Heat-bath dynamics of the paths of a 3-state Markov chain

A doubly infinite sequence of the letters a, b, c is a stationary Markov chain, whose transition matrix is [[2,3,1], [3,1,2], [3,1,2]]/6. At rate 1 each site is redrawn given all the others. Bound the generator's gap Δ in equilibrium.

All bounds are rounded outwards (lower ones down, upper ones up). The percentage width comes from the printed bounds, as does the percentage after “at least”, which is rounded down.

Minus the generator is H = Σhᵢ, with projectors hᵢ = 1 − (conditional average over site i). In each context, with a dot for that site, the odds of a:b:c are
4:9:3 in a·a
6:3:1 in a·b
1:3:1 in a·c
2:1:2 in b·a c·a
9:1:2 in b·b c·b
3:2:4 in b·c c·c

Path coupling gives Δ ≥ κ if a one-site difference between two copies always heals faster, by κ, than it spreads. The difference heals at rate 1, and spreads at the total variation by which it shifts a neighbour's law. When the site beyond is a, b, c, that is:
difference | left | right | worst total
a/b | 7/20, 7/20, 7/20 | 29/80, 13/60, 17/45 | 131/180
a/c | 1/20, 1/15, 1/15 | 29/80, 13/60, 17/45 | 4/9
b/c | 2/5, 5/12, 5/12 | 0, 0, 0 | 5/12
So κ = 1 − 131/180 = 49/180.

H² is H plus anticommutators, and only nearby ones can be negative. They obey {hᵢ,hⱼ} ≥ −c(hᵢ + hⱼ), with c the largest canonical correlation below 1 between the two sites, given the rest. The leading cases, one for each nonzero value:
context | joint weights | c²
a··a | [[8,18,6], [18,9,18], [6,3,6]] | 11/80
a··b | [[12,6,2], [27,3,6], [9,1,2]] | 19/240
a··c | [[4,12,4], [9,6,12], [3,2,4]] | 13/90
b··a | [[4,9,3], [2,1,2], [4,2,4]] | 0.1410
b··b | [[18,9,3], [9,1,2], [18,2,4]] | 0.08028
b··c | [[6,18,6], [3,2,4], [6,4,8]] | 0.1485
So c ≤ 0.386: H² ≥ (1 − 2c)H gives Δ ≥ 0.228.

The transfer matrix on a, b, c is [[2,3,1], [3,1,2], [3,1,2]]/6. From (6x + 1)x(x − 1) = 0 its top eigenvalue is 1, with left vector (18, 13, 11) and right (1, 1, 1). So P(aa) = 1/7, P(ab) = 3/14, P(ac) = 1/14, P(ba) = 13/84, P(bb) = 13/252, P(bc) = 13/126, P(ca) = 11/84, P(cb) = 11/252, P(cc) = 11/126.

Upper bounds. A test function Σₓe^(ikx)uₓ gives Δ ≤ f/S, its Dirichlet form over its variance, per site. Below, [w] is 1 where the string w occurs and 0 elsewhere. For u = [a] − [b] at k = π, f sums probability × rate × |change|² over one direction of each move that contributes: a(b→a)a 3/28 × 1/4 × 4; a(b→a)b 1/28 × 3/5 × 4; a(b→a)c 1/14 × 1/5 × 4; a(c→a)a 1/28 × 1/4 × 1; a(c→a)b 1/84 × 3/5 × 1; a(c→a)c 1/42 × 1/5 × 1; a(c→b)a 1/28 × 9/16 × 1; a(c→b)b 1/84 × 3/10 × 1; a(c→b)c 1/42 × 3/5 × 1; b(b→a)a 13/504 × 2/5 × 4; b(b→a)b 13/1512 × 3/4 × 4; b(b→a)c 13/756 × 1/3 × 4; b(c→a)a 13/252 × 2/5 × 1; b(c→a)b 13/756 × 3/4 × 1; b(c→a)c 13/378 × 1/3 × 1; b(c→b)a 13/252 × 1/5 × 1; b(c→b)b 13/756 × 1/12 × 1; b(c→b)c 13/378 × 2/9 × 1; c(b→a)a 11/504 × 2/5 × 4; c(b→a)b 11/1512 × 3/4 × 4; c(b→a)c 11/756 × 1/3 × 4; c(c→a)a 11/252 × 2/5 × 1; c(c→a)b 11/756 × 3/4 × 1; c(c→a)c 11/378 × 1/3 × 1; c(c→b)a 11/252 × 1/5 × 1; c(c→b)b 11/756 × 1/12 × 1; c(c→b)c 11/378 × 2/9 × 1. S is the Fourier sum of the covariances at all distances, and both come from unrounded values. The best few distinct bounds from each length of string, with k the best multiple of π/2 or π/3 for each u:
u | mean | covariance at distance 0, 1, … | k | S | f | Δ ≤
[a] | 3/7 | 12/49, −2/49, 1/147 | π | 12/35 | 131/630 | 131/216
[b] | 13/42 | 377/1764, −13/294, 13/1764 | π | 403/1260 | 0.1778 | 0.556
[c] | 11/42 | 341/1764, 11/588, −11/3528 | 0 | 0.2254 | 0.1777 | 0.789
[a] − [b] | 5/42 | 1277/1764, −37/196, 37/1176 | π | 1483/1260 | 0.594 | 0.505
[ab] | 3/14 | 33/196, −9/196, 3/392 | π | 39/140 | 93/448 | 155/208
[ba] | 13/84 | 923/7056, −169/7056, 13/882 | π | 1079/5040 | 0.173 | 0.809
[aba] | 3/28 | 75/784, −9/784, 3/196 | π | 87/560 | 187/1344 | 0.896
[bab] | 13/168 | 0.0714, −169/28224, 377/28224 | π | 0.1167 | 773/6720 | 0.986
Optimizing u on 2, 3, 4, 5 sites (6, 18, 54, 162 parameters, 0.2 s) gives Δ ≤ 0.5016, 0.50069, 0.50068, 0.50068 at k = π.

Lower bounds. Let εₘ be the least nonzero level of m consecutive terms with the worst fixed boundary. Terms more than 1 apart commute, so their products are ≥ 0, and ‖h‖ ≤ 1. Squaring the block and adding its translates, as Knabe did, then gives Δ ≥ (mεₘ − 1)/(m − 1). Gosset and Mozgunov's weights j(m + 1 − j) on the terms give (35/32)(ε₅ − 1/7) at m = 5. A semidefinite program also finds a γ for which H² − γH splits into positive m-term pieces and positive distant products, so Δ ≥ γ.
m | largest matrix | εₘ ≥ | that boundary | Knabe | Gosset–Mozgunov | unknowns in the program | γ | seconds
2 | 9 | 0.6146 | b…c | 0.2292 | 0.2292 | 27 | 0.4927 | 0.04
3 | 27 | 0.5607 | b…c | 0.341 | 0.362 | 324 | 0.50047 | 0.1
4 | 81 | 0.5391 | b…c | 0.385 | 0.403 | – | not run | 0.02
5 | 243 | 0.5275 | b…c | 0.409 | 0.420 | – | not run | 0.3

So 0.50047 ≤ Δ ≤ 0.50068, a width of 0.042% of the upper bound. The level ε₅ exceeds Δ by at least 5.3%.